Sturmian bounds for HeH₄⁵⁺ as an uneven chain

Nuclei 1–5, of charges 1, 1, 1, 2, 1, are fixed on the z axis at 0, 2, 3, 4.5 and 6.5. An electron in ℝ³, at distances r₁, …, r₅ from them, has H = −½Δ − 1/r₁ − 1/r₂ − 1/r₃ − 2/r₄ − 1/r₅ in atomic units. We enclose its ground energy E.

Bounds are rounded outwards (lower ones down, upper ones up), and the ratios Mv/v up for E's lower bound and down for its upper one. Gaps and percentages of −E come from the printed bounds.

The point group is C∞v, and no two sites are equivalent. The table gives the distances Rᵢⱼ, the potential of the other charges Zⱼ, and ⟨H⟩ (rounded up) in each nucleus's own 1s orbital. Distances, overlaps and matrices are shown rounded, but used unrounded.
site | to 1 | to 2 | to 3 | to 4 | to 5 | Σ Zⱼ/Rᵢⱼ | 1s energy
1 | 0 | 2 | 3 | 4.5 | 6.5 | 1.43 | −1.90
2 | 2 | 0 | 1 | 2.5 | 4.5 | 2.52 | −2.70
3 | 3 | 1 | 0 | 1.5 | 3.5 | 2.95 | −3.01
4 | 4.5 | 2.5 | 1.5 | 0 | 2 | 1.79 | −3.78
5 | 6.5 | 4.5 | 3.5 | 2 | 0 | 1.66 | −2.10
Site 4 gives E ≤ −3.78, and merging all 6 units of charge gives E ≥ −18.

In the inner product of −½Δ + k²/2, k/rᵢ = Σₙ Pᵢₙ/n, where Pᵢₙ projects on the n² Sturmians of shell n about site i (hydrogen orbitals, all with exponent k). So H ≥ −k²/2 exactly when K = Σ ZᵢPᵢₙ/n is at most k (Birman–Schwinger). Past shell N, replacing 1/n by 1/(N+1) raises K and gives a lower bound on E, while replacing it by 0 gives an upper bound. As Σₙ Pᵢₙ = 1, either leaves a finite matrix.

For N = 1, K ≤ 3 + ½Σ ZᵢPᵢ₁, and that sum's nonzero eigenvalues are those of Mᵢⱼ = S(Rᵢⱼ)Zⱼ, with the overlap S(R) = (1+kR)e^(−kR). For a positive v, the top one lies between the least and greatest (Mv)ᵢ/vᵢ (Collatz–Wielandt). At k = 4.1, S(1) = 0.085, S(1.5) = 0.015, S(2) = 0.0025 and the rest are under 0.0005. Here are M and a v:
M | 1 | 2 | 3 | 4 | 5 | v | Mv/v
1 | 1 | 0.003 | <0.001 | <0.001 | <0.001 | 1 | 1.003
2 | 0.003 | 1 | 0.085 | 0.001 | <0.001 | 1 | 1.088
3 | <0.001 | 0.085 | 1 | 0.031 | <0.001 | 1 | 1.116
4 | <0.001 | <0.001 | 0.015 | 2 | 0.003 | 1 | 2.019
5 | <0.001 | <0.001 | <0.001 | 0.005 | 1 | 1 | 1.006
So K ≤ 3 + 2.019/2 ≤ 4.1, and E ≥ −8.405.
For the upper bound, K ≥ Σ ZᵢPᵢ₁. At k = 2.05, S(1) = 0.393, S(1.5) = 0.188, S(2) = 0.085, S(2.5) = 0.036, S(3) = 0.015, S(3.5) = 0.0063, S(4.5) = 0.0010 and the rest are under 0.0005. Here are M and a v:
M | 1 | 2 | 3 | 4 | 5 | v | Mv/v
1 | 1 | 0.085 | 0.015 | 0.002 | <0.001 | 0 | –
2 | 0.085 | 1 | 0.393 | 0.073 | 0.001 | 0 | –
3 | 0.015 | 0.393 | 1 | 0.376 | 0.006 | 1 | 2.129
4 | 0.001 | 0.036 | 0.188 | 2 | 0.085 | 3 | 2.062
5 | <0.001 | 0.001 | 0.006 | 0.169 | 1 | 0 | –
So K reaches 2.062 ≥ 2.05, and E ≤ −2.10125.

More shells, with k tuned, give these bounds in interval arithmetic. Only functions invariant under C∞v are needed, as the ground state is positive.
N | functions | tail 6/(N+1) | lower | upper | gap/(−E) | time
1 | 5 | 3 | −8.01 | −2.18 | 152% | 20 ms
2 | 15 | 2 | −5.59 | −2.57 | 79% | 20 ms
3 | 30 | 3/2 | −4.66 | −3.00 | 43% | 20 ms
4 | 50 | 6/5 | −4.27 | −3.29 | 26% | 20 ms
6 | 105 | 6/7 | −4.00 | −3.59 | 11% | 30 ms
8 | 180 | 2/3 | −3.91 | −3.72 | 5.0% | 50 ms
12 | 390 | 6/13 | −3.864 | −3.803 | 1.6% | 0.1 s
16 | 680 | 6/17 | −3.852 | −3.823 | 0.76% | 0.3 s
20 | 1050 | 2/7 | −3.848 | −3.831 | 0.44% | 1.1 s
From N = 12 to 20 the gap falls like N^−2.5. The upper bound passes site 4's −3.78 by N = 12. An uncertified Ritz calculation in 260 Gaussians gives −3.841.

A cut only misprices the weight beyond it. Here, uncertified, are the N = 20 trial state's weights ⟨Pᵢₙ⟩ in percent, the Gaussians' ⟨1/rᵢ⟩ = −∂E/∂Zᵢ, and the same derivative of the N = 2 lower bound.
site | n=1 | 2 | 3 | 4 | 5 | 6 | 7 | 8 | 9 | 10 | n>10 | ⟨1/rᵢ⟩ | at N=2
1 | <0.1 | <0.1 | 0.3 | 1.4 | 4.7 | 10.5 | 16.4 | 17.0 | 11.4 | 7.3 | 31.0 | 0.237 | 1.09
2 | 1.5 | 5.1 | 13.1 | 21.8 | 21.9 | 11.6 | 6.4 | 4.1 | 2.9 | 1.9 | 9.7 | 0.465 | 1.09
3 | 11.2 | 20.8 | 31.4 | 17.5 | 6.5 | 3.5 | 2.1 | 1.3 | 1.1 | 0.8 | 3.8 | 0.802 | 1.13
4 | 83.1 | 12.1 | 3.0 | 1.1 | 0.4 | 0.1 | 0.1 | <0.1 | <0.1 | <0.1 | 0.1 | 1.88 | 3.27
5 | 0.4 | 3.2 | 14.9 | 29.5 | 23.5 | 10.2 | 5.0 | 3.0 | 1.9 | 1.5 | 6.9 | 0.465 | 1.10
So ⟨−½Δ⟩ ≈ −3.841 + 0.237 + 0.465 + 0.802 + 2×1.88 + 0.465 ≈ 1.9. Cutting only some sites from 16 shells to 2 drops the lower bound from −3.852 to −4.351 for {1} (13% of −E), −4.168 for {2} (8.2%), −4.127 for {5} (7.2%), −3.987 for {3} (3.5%) and −3.865 for {4} (0.34%).

Multiplying every length by t, at N = 16, with the nuclear repulsion U ≥ 6.072/t:
t | E | gap/(−E) | E + U at least
0.25 | [−8.2689, −8.2658] | 0.038% | 16.0
0.5 | [−5.6612, −5.6541] | 0.13% | 6.48
0.75 | [−4.491, −4.476] | 0.34% | 3.60
1 | [−3.852, −3.823] | 0.76% | 2.22
1.25 | [−3.472, −3.425] | 1.4% | 1.38
1.5 | [−3.229, −3.161] | 2.2% | 0.819
2 | [−2.95, −2.82] | 4.6% | 0.0860
E rises with t (Lieb–Simon), so each row's lower bound holds out to the next, starting from −18 at t = 0. That keeps E + U above He⁺'s −2 for all t ≤ 2.